Exactly solvable pieces for the spin-5/2 Heisenberg model on a 1/4-depleted body-centred cubic lattice, J = (1, 1/3)

Spins 5/2 sit on an infinite body-centred cubic lattice with 1/4 of its sites removed. Its 3D cell has three sites (A1, A2, B), and A2(1,0,0) is A2 shifted by (1,0,0) cells. Each cell's eight bonds form two symmetry classes:
class 1, J₁ = 1: A1–A2, A1–A2(1,0,0), A1–A2(0,−1,0), A1–A2(1,−1,0) (making sheets)
class 2, J₂ = 1/3: A1–B(0,0,1), A1–B(1,0,1), A2–B, A2–B(1,0,0) (making one-dimensional strands)
H = Σ J Sᵢ·Sⱼ counts each bond once, with ħ = 1. Bound the ground-state energy per site, e.

Decimal bounds are rounded outwards (lower ones down, upper ones up). Gaps and percentages come from the printed numbers.

Let cₖ be the mean of ⟨S·S⟩ over class k. The classes have 4/3 and 4/3 bonds per site, so e = (4/3)c₁ + (4/9)c₂. An operator inequality on a small piece, averaged over its symmetry copies, constrains c₁ and c₂ in any state. Minimizing e under such constraints gives a lower bound. A piece's sites are numbered as listed, and a sum of spins shares its letter with its quantum number.

Single bonds allow −35/4 ≤ c₁, c₂ ≤ 25/4, so e ≥ −140/9, with the optimum c = (−35/4, −35/4).

Stars.
(a) On the four-arm star {A1, A2, A2(1,0,0), A2(0,−1,0), A2(1,−1,0)}, K = S₂+S₃+S₄+S₅ and T = S₁+K give S₁·K = (1/2)T(T+1) − (1/2)K(K+1) − 35/8, with minimum −55/2 at (K, T) = (10, 15/2) (next −25 at (9, 13/2), then −45/2 at (8, 11/2)). Its four bonds of class 1 give 4c₁ ≥ −55/2, which the last optimum's −35 violates.
(b) On the six-arm star {A1, A2, A2(1,0,0), A2(0,−1,0), B(0,0,1), A2(1,−1,0), B(1,0,1)}, K = S₂+…+S₇ and T = S₁+K give S₁·K = (1/2)T(T+1) − (1/2)K(K+1) − 35/8, with minimum −40 at (K, T) = (15, 25/2) (next −75/2 at (14, 23/2), then −35 at (13, 21/2)). Its bonds 1–2, 1–3, 1–4, 1–6 (class 1) and 1–5, 1–7 (class 2) give 4c₁ + 2c₂ ≥ −40, which the last optimum's −105/2 violates.
By (a) and (b), e = (1/9)(4c₁) + (2/9)(4c₁ + 2c₂) ≥ −55/18 − 80/9 = −215/18, now at c = (−55/8, −25/4).

Complete multipartite pieces.
(c) On the square {A1, A1(1,0,0), A2(1,0,0), A2(1,−1,0)} (opposite corners first), K = S₁+S₂, L = S₃+S₄ and T = K+L give K·L = (1/2)T(T+1) − (1/2)L(L+1) − (1/2)K(K+1), with minimum −30 at (K, L, T) = (5, 5, 0) (next −29 at (5, 5, 1)). Its four bonds of class 1 give 4c₁ ≥ −30, which the last optimum's −55/2 satisfies.
They gain nothing, as c = (−55/8, −25/4) still satisfies all 4 inequalities kept for these pieces. The others aren't listed here.

Trial states give upper bounds.
Put A2 down and A1 and B up, reversing with each step along the third axis. Then 4 of 4 and 4 of 4 bonds are antiparallel, so c = (−25/4, −25/4) and e ≤ −100/9 < −11.1111.
On each antiparallel bond, with i up and j down, now apply exp(−2iθ SˣᵢSʸⱼ), and write s = sin θ, u = cos θ. These gates commute, and a partner of spin S shortens a site's mean spin by u^(2S). Summing 2S over a site's partners gives m = 30 (A1, A2) and 20 (B). With g = uᵐ⁻¹, a gated bond's ⟨S·S⟩ is multiplied by gᵢgⱼ + s(gᵢ + gⱼ):
  c₁ = −(25/4)u⁵⁸ − (25/2)su²⁹
  c₂ = −(25/4)u⁴⁸ − (25/4)su¹⁹ − (25/4)su²⁹
At s = 0.04, c ≈ (−6.4549, −6.5049) and e ≤ −11.4976.

Each row keeps the pieces above it, except in the last column. Gaps run from the exact fractions above to the −11.4976 of the gated state, relative to its magnitude.
pieces added | inequalities kept for these pieces (the strongest for each left side) | e ≥ | gap | e ≥ from these and single bonds
single bonds | 4 | −15.5556 | 35% | −15.5556
stars | 6 | −11.9445 | 3.9% | −11.9445
complete multipartite pieces | 4 | −11.9445 | 3.9% | −12.7778
The last column also rests on:
  4c₁ + 2c₂ ≥ −85/2, from equal weights on the complete bipartite graph of 2 + 3 sites {A1, A1(1,0,0), A2(1,0,0), A2(1,−1,0), B(1,0,1)}
  for complete multipartite pieces, e = (1/9)(4c₁) + (2/9)(4c₁ + 2c₂) ≥ −10/3 − 85/9 = −115/9
Of the inequalities kept in all rows together, six aren't printed above, as no bound in the table needs them.

So −11.9445 ≤ e ≤ −11.4976. The gated state leaves slack 1.6804 in (a) and 1.1706 in (b). Multiplied by 1/9 and 2/9, that is 42% and 58% of the gap of 0.4469. With e ≤ −11.4976, single bonds and the lettered inequalities force −6.875 ≤ c₁ ≤ −5.869; −8.261 ≤ c₂ ≤ −5.244.

Varying J₂ alone also uses:
  4c₂ ≥ −55/2, from equal weights on the four-arm star {B, A2, A1(0,0,−1), A2(−1,0,0), A1(−1,0,−1)}
The bound is then a broken line:
J₂ | optimal c | e ≥
0 to 1/2 | (−55/8, −25/4) | −55/6 − (25/3)J₂
1/2 to 2 | (−105/16, −55/8) | −35/4 − (55/6)J₂